Contact forces on a line: energy bounds for AABBC with masses 1 : 1 : 2

Particles on a continuous line, at zero total momentum, have H = Σpᵢ²/2mᵢ − Σgᵢⱼ δ(xᵢ − xⱼ), with ħ = 1, masses m_A = 1, m_B = 1 and m_C = 2, and couplings g_AA = 0, g_AB = 4, g_AC = 0, g_BB = −1 and g_BC = 3. Like particles are bosons. Bound the bottom E of the spectrum of AABBC, and test its stability.

Bounds given as decimals are rounded outwards (lower ones down, upper ones up), and decimal values of ε down. Percentages come from the printed numbers.

Pairs. If the kinetic energy is shared out as Σaᵢⱼpᵢⱼ², with pᵢⱼ conjugate to xᵢ − xⱼ, each attractive pair contributes at least −g²/4a. With μ the reduced mass, the naive a = 1/(8μ) drops the pairs' overall motion, and Hall and Post's a = (mᵢ + mⱼ)/(2μΣm) does not. Their optimized version also mixes spectators' momenta into each pᵢⱼ (particles are numbered alphabetically). Percentages are gaps to the best upper bound, relative to its size.
The attractive pairs AB and BC get a = (1/4, 3/16) and E ≥ 4 × (−16) + 2 × (−12) = −88 (217%), or a = (1/3, 3/8) and E ≥ 4 × (−12) + 2 × (−6) = −60 (116%). With p₁₃ = (p₁ − p₃)/2 − (5/41)p₂ + (2/123)p₄ − (13/123)p₅ and p₃₅ = (p₃ − p₅)/2 + (11/216)(p₁ + p₂) − (19/216)p₄, the shares can be a = (0.64363, 0.45314), rounded down, and E ≥ −34.79 (25%).

Orderings. Cut space into the orderings of the particles, and split each contact's g into shares y and y′ for the two orderings that meet there. In one ordering, give the particles numbers u that step up by y from left to right. Completing the squares |∂ᵢΨ + 2mᵢuᵢΨ|², with Σmu shifted to 0, absorbs those shares and leaves the energy ε = −2[Σmu² − (Σmu)²/Σm], so E ≥ min ε. One choice is y = g/2. Another is Barta's, 2mᵢuᵢ = −∂ᵢ ln ψ for ψ = exp(−Σκᵢⱼ|xᵢ − xⱼ|) with κ = μg, and then ε is ψ's local energy. Mirror images are counted together.
Here κ = 0 (AA), 2 (AB), 0 (AC), −1/2 (BB) and 2 (BC).
ordering | ε for y = g/2 | 2mu from ψ | its ε
AABBC | −221/12 | −4, −4, 5/2, 3/2, 4 | −97/4
AABCB | −125/3 | −4, −4, 5/2, 0, 11/2 | −137/4
AACBB | −53/12 | −4, −4, −4, 13/2, 11/2 | −225/4
ABABC | −94 | −4, −3/2, 0, 3/2, 4 | −57/4
ABACB | −151/4 | −4, −3/2, 0, 0, 11/2 | −97/4
ABBAC | −62/3 | −4, −3/2, −5/2, 4, 4 | −97/4
ABBCA | −173/12 | −4, −3/2, −5/2, 4, 4 | −97/4
ABCAB | −34 | −4, −3/2, 0, 0, 11/2 | −97/4
ABCBA | −58 | −4, −3/2, 0, 3/2, 4 | −73/4
ACABB | −101/12 | −4, −4, −4, 13/2, 11/2 | −225/4
ACBAB | −211/4 | −4, −4, 5/2, 0, 11/2 | −121/4
BAABC | −146/3 | −11/2, 0, 0, 3/2, 4 | −81/4
BAACB | −149/12 | −11/2, 0, 0, 0, 11/2 | −121/4
BABAC | −64 | −11/2, 0, −5/2, 4, 4 | −121/4
BACAB | −16 | −11/2, 0, 0, 0, 11/2 | −121/4
BBAAC | −101/12 | −11/2, −13/2, 4, 4, 4 | −225/4
Halving is limited by ABABC, where u = (0, 2, 4, 6, 15/2) and E ≥ −2[337/2 − 27²/6] = −94 (239%). Barta's choice is limited by AACBB, and gives E ≥ −225/4 (103%).

Best shares. Maximizing min ε, with y + y′ ≥ g at each contact, is a convex problem, whose solution is rounded here. The last column compares its multipliers with the orderings' probabilities in the best one-term trial state, each rounded so that they add up to 1.
ordering | y | ε | probability
AABBC | 0, 3.05, −0.5, 1.02 | −28.49 | 0.060 / 0.069
AABCB | 0, 2.49, −0.09, 1.98 | −28.42 | 0.071 / 0.063
AACBB | 0, 0.71, 3.09, −0.5 | −28.48 | 0.056 / 0.037
ABABC | 1.63, 0.95, 1.03, 0.66 | −28.41 | 0.067 / 0.091
ABACB | 1.29, 1.51, −0.11, 2.34 | −28.48 | 0.078 / 0.082
ABBAC | 2.07, −0.5, 2.97, −0.85 | −28.49 | 0.064 / 0.072
ABBCA | 2.08, −0.5, 2.12, 0.85 | −28.59 | 0.072 / 0.078
ABCAB | 1.28, 1.3, 0.11, 2.37 | −28.47 | 0.082 / 0.085
ABCBA | 1.63, 0.88, 0.88, 1.63 | −28.30 | 0.044 / 0.051
ACABB | 0.61, −0.71, 3.83, −0.5 | −28.44 | 0.057 / 0.037
ACBAB | 0.81, 1.7, 0.17, 1.92 | −28.52 | 0.069 / 0.065
BAABC | 2.37, 0, 1.55, 0.43 | −28.44 | 0.063 / 0.075
BAACB | 2.71, 0, 0.05, 2.57 | −28.43 | 0.070 / 0.068
BABAC | 1.93, 0.23, 2.45, −0.81 | −28.49 | 0.061 / 0.059
BACAB | 2.72, −0.05, −0.05, 2.72 | −28.53 | 0.036 / 0.035
BBAAC | −0.5, 3.77, 0, −0.61 | −28.56 | 0.050 / 0.033
So E ≥ −28.59, and with six decimals in y, E ≥ −28.47 (2.6%, 0.1 s).

Upper bounds. The state exp(−Σ c × gap between neighbours) is continuous if each rate c depends only on the two groups that the gap separates, and an ordering then has weight Π1/c, as does its mirror image.
Barta's ψ has c = 4 (A|ABBC), 11/2 (B|AABC), 4 (C|AABB), 8 (AA|BBC), 11/2 (AB|ABC), 8 (AC|ABB), 12 (BB|AAC) and 11/2 (BC|AAB), and the weighted mean of its ε gives E ≤ −26.75. Rates (4.4, 5.3, 4.8, 8.1, 6.2, 8.1, 11, 6.4) give −27.49, and a sum of six such terms gives −27.75 (7.4 s).

Result. The same method bounds the fragments, whose energies are the break-up thresholds. For the whole cluster, −28.47 ≤ E ≤ −27.75. The thresholds obey E(AABB) ≥ −18.38, E(ABBC) ≥ −16.02, E(AABC) ≥ −12.71 and E(ABC) + E(AB) ≥ −11.70, and the rest are no lower than the last, so AABBC is stable by at least 9.3.